Which orbitals give the best lower bound from a few operators: one C–Cl σ bond and one unpaired electron of the chloromethyl radical with its C–Cl bond stretched to 1.90 Å

The chloromethyl radical (CH₂Cl, SMILES [CH2]Cl), with its C–Cl bond stretched from 1.68 to 1.90 Å. We keep 3 electrons in 3 atom-centred combinations of ROHF/6-31G* orbitals of the doublet, and freeze the other 22. They are 1 = sp(C→Cl), 2 = sp(Cl→C), 3 = p(C).

Let a_p and b_p remove an up and a down electron from orbital p, and E_pq = a_p†a_q + b_p†b_q. Then H = Σ h_pq E_pq + ½ Σ (pq|rs) (E_pq E_rs − δ_qr E_ps) is defined by these rounded integrals, with h_pq = h_qp and (pq|rs) = (qp|rs) = (rs|pq). Any others are set to zero. That can drop small repulsion integrals. With that and the rounding, this H is only a model of the active space. Energies are in millihartree.
h11 = −1435, h22 = −1333, h33 = −1198, h12 = −305
(11|11) = 722, (11|22) = 394, (11|33) = 545, (22|22) = 631, (22|33) = 307, (33|33) = 554
(12|12) = 13, (13|13) = 44, (23|23) = 2
(11|12) = 16, (22|12) = 23

E₀ is the lowest energy of this finite-basis H for N↑ = 2 up and N↓ = 1 down electrons. Write u_p = a_p†a_p and d_p = b_p†b_p for the occupations. ⟨H⟩ is linear in the moments, the expectation values of normal-ordered products, which make up the reduced density matrices (RDMs). As H is real, we can take the state to be real, so that a product and its adjoint have the same moment. Minimizing ⟨H⟩ over all values of the moments that meet a chosen set of necessary conditions is a semidefinite program, and gives a lower bound (the variational 2-RDM method, or bootstrap).

The N-representability conditions that we impose are:
- Sum rules: ⟨(N↑ − 2)X⟩ = ⟨(N↓ − 1)X⟩ = 0, where X is 1, a_p†a_q or b_p†b_q.
- Box bounds: a product of occupations has a moment between 0 and 1, and any other moment is within ±0.5.
- ⟨A†A⟩ ≥ 0 for each single operator A that is a product of one or two creators or annihilators.
- The square O†O has ⟨O†O⟩ ≥ 0 for every real combination O of the operators in a chosen basis, so that their moment matrix ⟨A†B⟩ is positive semidefinite. It has a block for each way of changing N↑ and N↓: a†a (with b†b and 1), a†b, b†a, aa, ba, bb, a†a†, a†b†, b†b†, a, b, a† and b†. Complete blocks give the P (pair), Q (hole pair) and G (particle–hole) conditions.

This H is small enough to diagonalize, so we do that first. To make a trial state, we take the main kets of the exact lowest state, and optimize and round their amplitudes. This trial state, which we don't normalize, gives an upper bound. In its kets, pq creates the singlet pair a_p†b_q† + a_q†b_p†, pp creates a_p†b_p†, and a lone p creates a_p†.
ψ = 200|12 3⟩ + 187|22 3⟩ + 122|11 3⟩ + 17|13 2⟩
Its energy is U ≈ −3191.037, and its correlation energy, counted from the determinant of its most occupied natural orbitals, is 17.2. The orbitals hold 0.84, 1.16 and 1.00 electrons. By the gap we mean U minus the lower bound, and by a gain or loss a rise or fall of the lower bound. We also solve with complete blocks beforehand, and use that bound and E₀ to judge our progress and decide when to stop.

We start with an empty basis. The bound is then −3483.0.

A complete block is the same condition in any orbitals, but a few operators are not, and nor are the box bounds. We add up to 13 operators in these orbitals, and then start again in localized orbitals that span the same space. To set that budget, we made a first run in each set of orbitals, not shown here. Each could go past 13 operators while its gap was still large, but had to stop once it had 25 or more. They added 9 and 15 respectively. We took the smallest number, but at least 13. At each step we look for single operators or small groups that would rule out the current minimizer, and shortlist them, mainly by cheap estimates that use ψ. We try each candidate by solving again, and keep the one that raises the bound most per operator. Those that we show or work through are picked afterwards: the winner, and a sample that favours large gains and violations. Choices are made before rounding, and ties or very near ties are broken arbitrarily. Gains, losses and computed bounds follow from the rounded gaps, so a very small gain or loss shows as zero. Moments, matrix entries, weights and other diagnostics are each rounded from unrounded values, so they can disagree in the last digits, or show as zero when small. Numbers are computed in floating point unless they are called proved. Proved bounds are rounded outwards, and the windows between them come from the printed numbers, as do percentages. By the minimizer we mean the optimal moments, taken near their analytic centre if they aren't unique.

The dual solution is a certificate: it writes ⟨H⟩ as the bound plus nonnegative terms, such as weighted squares. A term's slack is its value in ψ, so the slacks add up to the gap and show where the bound, or ψ, falls short. In a tight certificate, an operator's square can therefore have a large weight only if the operator nearly annihilates ψ. A certificate's split into squares isn't unique, so squares that we quote in different places can come from different splits. In tables, O combines the new operators, and perhaps some already in the basis, so that its square has a negative average at the minimizer.

Step 1. The gap is 292.0. We try 22 candidates, and show 7.
Terms with most slack, taking at most one from each block: 88(0.5 + ⟨a1†b1†b3a3⟩) has 44; 88(0.5 + ⟨a1†b3†b1a3⟩) has 42.
The off-diagonal moments that lower the minimizer's energy most, relative to ψ, are ⟨a1†b1†b3a3⟩ = −0.5 (0.00 in ψ; coefficient 88 in ⟨H⟩, counting every term with this moment), ⟨a1†b3†b1a3⟩ = −0.5 (−0.03 in ψ; coefficient 88 in ⟨H⟩) and ⟨d2a1†a2⟩ = −0.5 (0.30 in ψ; coefficient 46 in ⟨H⟩).
add | O | ⟨O†O⟩ | in ψ | gain
a1†b3, a3†b1 | a1†b3 − a3†b1 | −1.0 | 0 | 44.0
b1†a1, b2†a1, b2†a2 | b2†a1 − b2†a2 + 0.4 b1†a1 | −2.6 | 0.17 | 27.0
b2†a1, b2†a2 | b2†a1 − b2†a2 | −2.0 | 0.03 | 14.0
b1a1, b3a3 | b1a1 + b3a3 | −1.0 | 0.12 | 44.0
a1†b1†, a3†b3† | a1†b1† + a3†b3† | −1.0 | 0.28 | 44.0
a1†b2†, a2†b2† | a1†b2† + a2†b2† | −2.0 | 0.03 | 14.0
a1†b3†, a3†b1† | a1†b3† + a3†b1† | −1.0 | 0.51 | 36.2
We keep a1†b3 and a3†b1. The new certificate has a1†b3 in the square of a1†b3 − 0.41 a3†b1, with weight 107, and its cross terms with a1†b3 supply all of the coefficient 88 of ⟨a1†b1†b3a3⟩ in ⟨H⟩.

Step 2. The gap is 248.0. We try 22 candidates, and show 10.
(a) The minimizer has ⟨d3a1†a2⟩ = 0.5 (0.00 in ψ; coefficient 0 in ⟨H⟩), ⟨d3⟩ = 0, ⟨u1d3⟩ = 0 and ⟨u2d3⟩ = 0. For O = a1†b3 + a2†b3,
⟨O†O⟩ = [⟨d3⟩ − ⟨u1d3⟩] + [⟨d3⟩ − ⟨u2d3⟩] − 2⟨d3a1†a2⟩ = 0.00 + 0.00 − 1.00 = −1.00, against 0 in ψ.
Adding a2†b3 would constrain ⟨d3a1†a2⟩, whose box-bound term has slack 20. It gains 23.0.
(b) The minimizer has ⟨d2a1†a2⟩ = −0.5 (0.30 in ψ; coefficient 46 in ⟨H⟩), ⟨d2⟩ = 1 (0.61 in ψ), ⟨u1⟩ = 1 (0.45 in ψ), ⟨u2⟩ = 0, ⟨u1d2⟩ = 1, ⟨u2d2⟩ = 0 and ⟨a1†a2⟩ = 0.5. For O = a1†b2† + a2†b2†,
⟨O†O⟩ = [1 − ⟨u1⟩ − ⟨d2⟩ + ⟨u1d2⟩] + [1 − ⟨u2⟩ − ⟨d2⟩ + ⟨u2d2⟩] + 2[⟨d2a1†a2⟩ − ⟨a1†a2⟩] = 0.00 + 0.00 − 2.00 = −2.00, against 0.03 in ψ.
Adding a1†b2† and a2†b2† would constrain ⟨d2a1†a2⟩ and ⟨a1†a2⟩, whose box-bound terms have slack 5 + 5 = 10. They gain 14.0.
(c) The minimizer has ⟨a1†b3†b1a3⟩ = −0.5 (−0.03 in ψ; coefficient 88 in ⟨H⟩) and ⟨u3d1⟩ = 0 (0.39 in ψ). For O = b3a1 + b1a3,
⟨O†O⟩ = ⟨u1d3⟩ + ⟨u3d1⟩ + 2⟨a1†b3†b1a3⟩ = 0.00 + 0.00 − 1.00 = −1.00, against 0.34 in ψ.
Adding b3a1 and b1a3 would constrain ⟨a1†b3†b1a3⟩, whose box-bound term has slack 42. They gain 36.2.
Gains from other candidates: a1†a3 and b1†b3 → 36.2; a1†b1 and a2†b1 → 7.0; a1†b1 and a3†b3 → 36.2; b1†a2, b2†a1 and b2†a2 → 27.0; b1a1 and b2a2 → 13.0; a1†b2†, a2†b1† and a2†b2† → 30.3; a1†b3† and a3†b1† → 36.2.
We keep a2†b3, which moves an electron from p(C) to sp(Cl→C) and flips its spin.

Step 3. The gap is 225.0. We try 22 candidates, and show 9.
(a) The minimizer has ⟨a2†b2†b3a3⟩ = −0.5 (0.00 in ψ; coefficient 4 in ⟨H⟩), ⟨u3d2⟩ = 1 (0.61 in ψ), ⟨d2⟩ = 1, ⟨d3⟩ = 0 and ⟨u2d3⟩ = 0. For O = a2†b3 − a3†b2,
⟨O†O⟩ = [⟨d3⟩ − ⟨u2d3⟩] + [⟨d2⟩ − ⟨u3d2⟩] + 2⟨a2†b2†b3a3⟩ = 0.00 + 0.00 − 1.00 = −1.00, against 0 in ψ.
Adding a3†b2 would constrain ⟨b1†b2⟩, ⟨a2†b2†b3a3⟩ and ⟨u3b1†b2⟩, whose box-bound terms have slack 13 + 2 + 1 = 16. It gains 2.0. The new minimizer satisfies this square mainly by moving ⟨a2†b2†b3a3⟩ from −0.5 to 0.
(b) The minimizer has ⟨a1†b1†b2a2⟩ = −0.5 (0.18 in ψ; coefficient 26 in ⟨H⟩) and ⟨d1⟩ = 0 (0.39 in ψ). For A = a2†b1, B = a1†b1, C = a1†b2 and D = a2†b2,
⟨A†A⟩ = ⟨d1⟩ − ⟨u2d1⟩ = 0
⟨A†B⟩ = −⟨d1a1†a2⟩ = −0.5, ⟨B†B⟩ = ⟨d1⟩ − ⟨u1d1⟩ = 0
⟨A†C⟩ = −⟨a1†b1†b2a2⟩ = 0.5, ⟨B†C⟩ = ⟨b1†b2⟩ − ⟨u1b1†b2⟩ = 0, ⟨C†C⟩ = ⟨d2⟩ − ⟨u1d2⟩ = 0
⟨A†D⟩ = ⟨b1†b2⟩ − ⟨u2b1†b2⟩ = 0.5, ⟨B†D⟩ = −⟨a1†b2†b1a2⟩ = 0.5, ⟨C†D⟩ = −⟨d2a1†a2⟩ = 0, ⟨D†D⟩ = ⟨d2⟩ − ⟨u2d2⟩ = 1
So O = A + 0.8B − 0.5C − 0.5D has ⟨O†O⟩ = −2.0, against 0.01 in ψ.
Adding a1†b1, a1†b2, a2†b1 and a2†b2 would constrain ⟨a1†b2†b1a2⟩, ⟨a1†b1†b2a2⟩, ⟨b1†b2⟩, ⟨d1a1†a2⟩ and ⟨u1b1†b2⟩, whose box-bound terms have slack 21 + 18 + 13 + 4 + 4 = 60. They gain 118.4.
Gains from other candidates: a1†a3 and b1†b3 → 36.2; a1†b1, a2†b1 and a2†b2 → 23.3; a1†b2 and a2†b1 → 13.0; b1a1, b2a1, b1a2 and b2a2 → 60.7; b3a1 and b1a3 → 36.2; a1†b1†, a1†b2†, a2†b1† and a2†b2† → 98.8; a1†b3† and a3†b1† → 36.2.
We keep a1†b1, a1†b2, a2†b1 and a2†b2. The operator a2†b2 + 0.9 a1†b2 puts an electron into the bonding combination of sp(Cl→C) and sp(C→Cl), φ2 + 0.9φ1 (where φ_p is orbital p), which already holds 0.99 up electrons. So its square averages to only 0.0081 in ψ, against 0.32 for a2†b2 alone. The new certificate has a2†b2 in the square of a1†b2 + 0.78 a2†b2 − 0.08 a2†b1 − 0.05 a1†b1, with weight 362, and its cross terms with a2†b2 supply all of the coefficient 46 of ⟨u2b1†b2⟩ in ⟨H⟩.

Step 4. The gap is 106.6. We try 22 candidates, and show 9.
Terms with most slack: the square of a2†b1 − 0.43 a1†b1 − 0.36 a1†b2 − 0.33 a2†b2 with weight 140 has 46; 88(0.5 + ⟨a1†b3†b1a3⟩) has 42.
(a) The minimizer has ⟨a2†b2†b3a3⟩ = −0.5 (0.00 in ψ; coefficient 4 in ⟨H⟩), ⟨u3d2⟩ = 1.00 (0.61 in ψ), ⟨d2⟩ = 1.00, ⟨d3⟩ = 0 and ⟨u2d3⟩ = 0. For O = a2†b3 − a3†b2,
⟨O†O⟩ = [⟨d3⟩ − ⟨u2d3⟩] + [⟨d2⟩ − ⟨u3d2⟩] + 2⟨a2†b2†b3a3⟩ = 0.00 + 0.00 − 1.00 = −1.00, against 0 in ψ.
Adding a3†b2 would constrain ⟨b1†b2⟩ and ⟨a2†b2†b3a3⟩, whose box-bound terms have slack 14 + 2 = 16. It gains 61.6.
(b) The minimizer has ⟨a1†b3†b1a3⟩ = −0.5 (−0.03 in ψ; coefficient 88 in ⟨H⟩), ⟨u3d1⟩ = 0.00 (0.39 in ψ) and ⟨u1d3⟩ = 0. For O = b3a1 + b1a3,
⟨O†O⟩ = ⟨u1d3⟩ + ⟨u3d1⟩ + 2⟨a1†b3†b1a3⟩ = 0.00 + 0.00 − 1.00 = −1.00, against 0.34 in ψ.
Adding b3a1 and b1a3 would constrain ⟨a1†b3†b1a3⟩, whose box-bound term has slack 42. They gain 43.9.
(c) The minimizer has ⟨d1⟩ = 0.00 (0.39 in ψ), ⟨u1d1⟩ = 0.00 and ⟨u3d3⟩ = 0. For O = a1†b1 − a3†b3,
⟨O†O⟩ = [⟨d1⟩ − ⟨u1d1⟩] + [⟨d3⟩ − ⟨u3d3⟩] + 2⟨a1†b3†b1a3⟩ = 0.00 + 0.00 − 1.00 = −1.00, against 0.22 in ψ.
Adding a3†b3 would constrain ⟨a1†b3†b1a3⟩ and ⟨a2†b3†b2a3⟩, whose box-bound terms have slack 42 + 2 = 44. It gains 46.0.
Gains from other candidates: the constant and b2†b1 → 25.1; a3†a1 and b3†b1 → 43.9; a3†a2 and b2†b3 → 2.0; b1a1 and b2a1 → 59.6; a1†b3† and a3†b1† → 41.1; b1 and b2 → 47.2.
We keep a3†b2, which moves an electron from sp(Cl→C) to p(C) and flips its spin. The new certificate has a3†b2 in the square of a3†b2 − 0.88 a3†b1 + …, with weight 302, and its cross terms with a3†b2 supply −532 of the coefficient −610 of ⟨b1†b2⟩ in ⟨H⟩.

Step 5. The gap is 45.0. We try 20 candidates, and show 6.
Off the diagonal, the energy is lowered most by ⟨a1†b3†b1a3⟩ = −0.5 (−0.03 in ψ; coefficient 88 in ⟨H⟩) and ⟨a2†b3†b2a3⟩ = −0.5 (0.03 in ψ; coefficient 4 in ⟨H⟩).
add | O | ⟨O†O⟩ | in ψ | gain
a1†a3, b1†b3 | b1†b3 + 0.6 a1†a3 | −0.40 | 0.17 | 41.6
a3†a1, b3†b1 | a3†a1 + 0.7 b3†b1 | −0.51 | 0.16 | 40.6
a3†b3 | a3†b3 − 0.7 a1†b1 − 0.7 a2†b2 | −1.4 | 0.01 | 45.0
b1†a1, b2†a2, b3†a3 | b2†a2 + 0.9 b1†a1 − 0.7 b3†a3 | −0.84 | 0.50 | 3.8
b3a1, b1a3 | b3a1 + 0.7 b1a3 | −0.51 | 0.16 | 42.4
a1†b3†, a2†b3†, a3†b2† | a3†b2† + 0.8 a2†b3† + 0.4 a1†b3† | −0.74 | 0.089 | 2.0
We keep a3†b3, which flips the spin in p(C). To see why a3†b3 and a1†b1 go together, note that a3†b3|13 2⟩ = a1†b1|12 3⟩. These kets have amplitudes 17 and 200 in ψ, so they cancel in a3†b3 − 0.085 a1†b1. Its square averages to 0.000017 in ψ, against 0.0023 for a3†b3 alone. The new certificate has a3†b3 in the square of a3†b3 − 0.1 a1†b1 + …, with weight 458, and its cross terms with a3†b3 supply all of the coefficient 88 of ⟨a1†b3†b1a3⟩ in ⟨H⟩.

With 9 operators added, the bound is −3191.040 and the gap is 0.003. We stop here, because little is left to gain in this way.

For a proof in whole numbers, we take the conditions that we chose, and leave out operators or split blocks wherever that loses little. We then search for whole numbers near their sum-of-squares certificate for 20⟨H⟩, by lattice reduction and simulated annealing. Each Gram matrix Z below is given by its lower triangle. It is positive semidefinite, since in Gaussian elimination every pivot is positive, and so Σ Z_AB ⟨A†B⟩ ≥ 0.

a2†b1: 17819
a1†b2: −260 11399
a1†b1: 5778 −5640 9379
a3†b3: 0 0 −880 9145
a2†b2: −5780 5638 −260 −40 8539
Pivots: 17819, 11395, 4797, 8984, 0.31

a2†b3: 14500
a3†b2: −40 9919
a3†b1: 0 −5320 9699
a1†b3: 6098 0 −880 7846
Pivots: 14500, 9919, 6846, 5171

Sum rules: (N↑ − 2)(−19710 + 5770 u1 + 1850 u2 + 4250 u3 + 20599 d1 − 10640 b1†b2 + 16059 d2 + 15526 d3) + (N↓ − 1)(−24399 + 3220 u1 + 12196 a1†a2 + 5100 u2 − 326 d1 − 4238 d2 − 1869 d3)
Subtract the averages of all these from 20⟨H⟩. For example, these coefficients of 20⟨H⟩ split as follows:
⟨a1†a2⟩: −12200 = −12196 (sum rules) − 4 (remainder)
⟨b1†b2⟩: −12200 = −33480 (a†b) + 21280 (sum rules)
⟨u1b1†b2⟩: 640 = 11280 (a†b) − 10640 (sum rules)
⟨d1a1†a2⟩: 640 = −11556 (a†b) + 12196 (sum rules)
⟨a1†b2†b1a2⟩: 520 = 520 (a†b)
⟨a1†b1†b2a2⟩: 520 = 520 (a†b)
⟨d2a1†a2⟩: 920 = −11276 (a†b) + 12196 (sum rules)
⟨a1†b3†b1a3⟩: 1760 = 1760 (a†b)
⟨u2b1†b2⟩: 920 = 11560 (a†b) − 10640 (sum rules)
⟨a2†b3†b2a3⟩: 80 = 80 (a†b)
The remainder is −63819 + 14⟨u2d3⟩ + 4699⟨u3d3⟩ + 12184⟨d1d2⟩ + 12215⟨d1d3⟩ + 12207⟨d2d3⟩ − 4⟨a1†a2⟩, which by the box bounds is at least −63821.
So E₀ ≥ −63821/20. The computed bound was −3191.040, so this shorter proof gives up 0.010.

With the trial state, we have proved −3191.050 ≤ E₀ ≤ −3191.037, a window of 0.013, or 0.076% of ψ's correlation energy. Our earlier diagonalization gave E₀ ≈ −3191.040, so the lower bound is off by 0.010 and the upper by 0.003.

Now take localized orbitals. In terms of the first set of orbitals χ, they are:
1 = σ(C–Cl) ≈ 0.64χ1 + 0.77χ2
2 = p(C) ≈ χ3
3 = σ*(C–Cl) ≈ 0.77χ1 − 0.64χ2
The integrals are rounded afresh, so E₀ may change a little:
h11 = −1674, h22 = −1198, h33 = −1094, h13 = −106
(11|11) = 583, (11|22) = 403, (11|33) = 516, (22|22) = 554, (22|33) = 449, (33|33) = 525
(12|12) = 19, (13|13) = 136, (23|23) = 26
(22|13) = 117, (33|13) = 52
(12|23) = 21

As before, we first diagonalize H, solve with complete blocks, and make a trial state:
ψ = 200|11 2⟩ − 23|33 2⟩ − 10|12 3⟩ − 3|13 2⟩
Its energy is U ≈ −3193.151, and its correlation energy, counted from its first ket, is 17.2. The orbitals hold 1.97, 1.00 and 0.03 electrons.

With the same starting basis, the bound is −3899.

Step 1. The gap is 706. We try 22 candidates, and show 9.
Terms with most slack: 272(0.5 + ⟨a1†b3†b1a3⟩) has 136; 272(0.5 + ⟨a1†b1†b3a3⟩) has 105.
Off the diagonal, the energy is lowered most by ⟨a1†b3†b1a3⟩ = −0.5 (0.00 in ψ; coefficient 272 in ⟨H⟩), ⟨d2a1†a3⟩ = −0.5 (0.00 in ψ; coefficient 234 in ⟨H⟩), ⟨u2b1†b3⟩ = −0.5 (−0.02 in ψ; coefficient 234 in ⟨H⟩) and ⟨a1†b1†b3a3⟩ = −0.5 (−0.11 in ψ; coefficient 272 in ⟨H⟩).
add | O | ⟨O†O⟩ | in ψ | gain
a1†a3, u2, b1†b3 | a1†a3 + b1†b3 + 0.6 u2 | −1.8 | 0.41 | 233
a1†b1, a3†b3 | a1†b1 − a3†b3 | −1.0 | <0.01 | 136
a1†b2, a3†b2 | a1†b2 − a3†b2 | −1.0 | 0 | 107
b1†a1, b1†a3 | b1†a1 + b1†a3 | −2.0 | 0.02 | 84
b1†a1, b1†a3, b2†a2 | b1†a1 + b1†a3 − 0.4 b2†a2 | −2.6 | 0.14 | 122
b1†a1, b3†a3 | b1†a1 − b3†a3 | −1.0 | 0.01 | 136
b3a1, b1a3 | b3a1 + b1a3 | −1.0 | <0.01 | 136
a1†b1†, a1†b3†, a3†b1† | a3†b1† − 0.9 a1†b1† + 0.6 a1†b3† | −2.7 | 0.01 | 273
a1†b1†, a3†b1† | a1†b1† − a3†b1† | −2.0 | 0.02 | 84
We keep a1†b1†, a1†b3† and a3†b1†. Since a1†b1† puts an electron into the nearly full σ(C–Cl), it nearly annihilates ψ, and its square averages to only 0.013 there. The new certificate has a1†b1† in the square of a1†b1† − 0.67 a1†b3† − 0.5 a3†b1†, with weight 158.

Step 2. The gap is 433. We try 22 candidates, and show 7.
Terms with most slack: 272(0.5 + ⟨a1†b1†b3a3⟩) has 105; 108(0.5 − ⟨u3b1†b3⟩) has 54.
(a) The minimizer has ⟨a1†b1†b3a3⟩ = −0.5 (−0.11 in ψ; coefficient 272 in ⟨H⟩), ⟨u1⟩ = 1, ⟨u3⟩ = 0, ⟨d1⟩ = 1, ⟨d3⟩ = 0, ⟨u1d1⟩ = 1 and ⟨u3d3⟩ = 0. For O = a1†b1† + 0.4 a3†b3†,
⟨O†O⟩ = [1 − ⟨u1⟩ − ⟨d1⟩ + ⟨u1d1⟩] + 0.16[1 − ⟨u3⟩ − ⟨d3⟩ + ⟨u3d3⟩] + 0.8⟨a1†b1†b3a3⟩ = 0.00 + 0.16 − 0.40 = −0.24, against 0.080 in ψ.
Adding a3†b3† would constrain ⟨a1†b1†b3a3⟩, ⟨u3b1†b3⟩, ⟨d3a1†a3⟩ and ⟨a1†a3⟩, whose box-bound terms have slack 105 + 54 + 31 + 3 = 193. It gains 130.
(b) The minimizer has ⟨a1†b1†b2a2⟩ = −0.5 (0.00 in ψ; coefficient 38 in ⟨H⟩), ⟨u2⟩ = 1, ⟨d2⟩ = 0 and ⟨u2d2⟩ = 0. For O = a1†b1† + a2†b2†,
⟨O†O⟩ = [1 − ⟨u1⟩ − ⟨d1⟩ + ⟨u1d1⟩] + [1 − ⟨u2⟩ − ⟨d2⟩ + ⟨u2d2⟩] + 2⟨a1†b1†b2a2⟩ = 0.00 + 0.00 − 1.00 = −1.00, against 0.01 in ψ.
Adding a2†b2† would constrain ⟨a1†b3†b2a2⟩, ⟨a2†b2†b1a3⟩ and ⟨a1†b1†b2a2⟩, whose box-bound terms have slack 21 + 21 + 19 = 61. It gains 61.
Gains from other candidates: a1†a3 and b3†b1 → 99; a3†a1 and b1†b3 → 101; u3 and b1†b3 → 54; b1a1 and b3a3 → 112; a1†b2†, a2†b1† and a3†b2† → 59.
We keep a3†b3†, which puts a pair into σ*(C–Cl). Note that a1†b1†|33 2⟩ = a3†b3†|11 2⟩. These kets have amplitudes −23 and 200 in ψ, so they cancel in a1†b1† + 0.12 a3†b3†. Its square averages to 0.00002 in ψ, against 0.013 for a1†b1† alone. The new certificate has a3†b3† in the square of a1†b1† + 0.13 a3†b3† − 0.11 a3†b1† − 0.11 a1†b3†, with weight 1082, and its cross terms with a3†b3† supply all of the coefficient 272 of ⟨a1†b1†b3a3⟩ in ⟨H⟩.

Step 3. The gap is 303. We try 22 candidates.
Off the diagonal, the energy is lowered most by ⟨d2a1†a3⟩ = −0.50 (0.00 in ψ; coefficient 234 in ⟨H⟩), ⟨b1†b3⟩ = 0.50 (−0.02 in ψ; coefficient −212 in ⟨H⟩), ⟨a1†a3⟩ = 0.5 (0.04 in ψ; coefficient −212 in ⟨H⟩) and ⟨a2†b3†b2a3⟩ = −0.5 (0.00 in ψ; coefficient 52 in ⟨H⟩).
As a check, we then solve for each operator not yet in block a†b†, with these gains: a1†b2† → 0; a2†b1† → 0; a2†b2† → 85; a2†b3† → 0; a3†b2† → 0.
The best of these is also the best of our candidates. We keep a2†b2†, which puts a pair into p(C).

Steps 4 to 6, showing only what we keep:
step | gap | add | O | ⟨O†O⟩ | in ψ | gain
4 | 218.3 | a1†b2†, a2†b1†, a2†b3†, a3†b2† | a1†b2† + 0.8 a2†b1† + 0.8 a2†b3† + 0.7 a3†b2† | −4.3 | 0.39 | 199.3
5 | 19.00 | b3a1, b2a2, b3a3 | b3a3 + 0.9 b2a2 − 0.4 b3a1 | −0.37 | 0.012 | 13.15
6 | 5.85 | b1a1 | b3a3 + 0.1 b1a1 | −0.0084 | 0.00022 | 2.88

With 13 operators added, the bound is −3196.120 and the gap is 2.969.

For a proof in whole numbers, we take the conditions that we chose, and leave out operators or split blocks wherever that loses little. We then search for whole numbers near their sum-of-squares certificate for 10⟨H⟩, by lattice reduction and simulated annealing, having found nothing good enough for 4⟨H⟩. Each Gram matrix Z below is given by its lower triangle. It is positive semidefinite, since in Gaussian elimination every pivot is positive, and so Σ Z_AB ⟨A†B⟩ ≥ 0.

b3a3: 3854
b3a1: −680 1182
b2a2: 234 0 58
b1a1: 431 −53 25 49
Pivots: 3854, 1062, 42, 0.20

a1†b1†: 8189
a3†b1†: −1135 4502
a1†b3†: −630 1360 3077
a3†b3†: 929 −163 65 114
a2†b2†: 165 210 210 26 50
Pivots: 8189, 4345, 2656, 0.26, 24

a2†b1†: 2389
a2†b3†: 487 2225
a3†b2†: 210 260 41
a1†b2†: 190 210 35 31
Pivots: 2389, 2126, 0.35, 0.26

Single squares, with |O|² = O†O: 2616|a1†b1|²
Sum rules: (N↑ − 2)(−4193 + 1700 u1 + 1920 a1†a3 + 2140 u2 + 2090 u3 + 658 d1 + 1366 b1†b3 + 4449 d2 + 1282 d3) + (N↓ − 1)(−2960 − 450 u1 + 2270 a1†a3 + 983 u2 − 918 d1 + 1920 b1†b3 − 490 d2 − 563 d3)
Subtract the averages of all these from 10⟨H⟩. For example, these coefficients of 10⟨H⟩ split as follows:
⟨a1†a3⟩: −2120 = 2070 (a†b†) − 4190 (sum rules)
⟨b1†b3⟩: −2120 = 612 (a†b†) − 2732 (sum rules)
⟨u2a1†a3⟩: 1920 = 1920 (sum rules)
⟨a1†b2†b3a2⟩: 420 = 420 (a†b†)
⟨a1†b3†b1a3⟩: 2720 = 2720 (a†b†)
⟨a1†b1†b3a3⟩: 2720 = 862 (ba) + 1858 (a†b†)
⟨d3a1†a3⟩: 1040 = −1360 (ba) + 130 (a†b†) + 2270 (sum rules)
⟨u2b1†b3⟩: 2340 = 974 (a†b†) + 1366 (sum rules)
⟨a2†b1†b2a3⟩: 420 = 420 (a†b†)
⟨u3b1†b3⟩: 1040 = −326 (a†b†) + 1366 (sum rules)
The remainder is −31964 + 10⟨u1u3⟩ + 69⟨u1d3⟩ + 5248⟨d1d2⟩ + 5281⟨d1d3⟩ + 5283⟨d2d3⟩, which by the box bounds is at least −31964.
So E₀ ≥ −31964/10. The computed bound was −3196.120, so this shorter proof gives up 0.280.

With the trial state, we have proved −3196.40 ≤ E₀ ≤ −3193.15, a window of 3.25, or 19% of ψ's correlation energy. Our earlier diagonalization gave E₀ ≈ −3193.16, so the lower bound is off by 3.24 and the upper by 0.01.

Each set of orbitals has its own trial state, and complete blocks would leave them gaps of 0.003 and 0.006. So to compare them, we give how far each gap is above that:
operators added, at most | atom-centred orbitals | localized orbitals
0 | 292.0 | 706
3 | 225.0 | 433
5 | 225.0 | 218.3
8 | 45.0 | 218.3
10 | 0.000 | 18.99
13 | 0.000 | 2.963
The search in atom-centred orbitals stopped at 9 operators, so its column can't improve beyond that.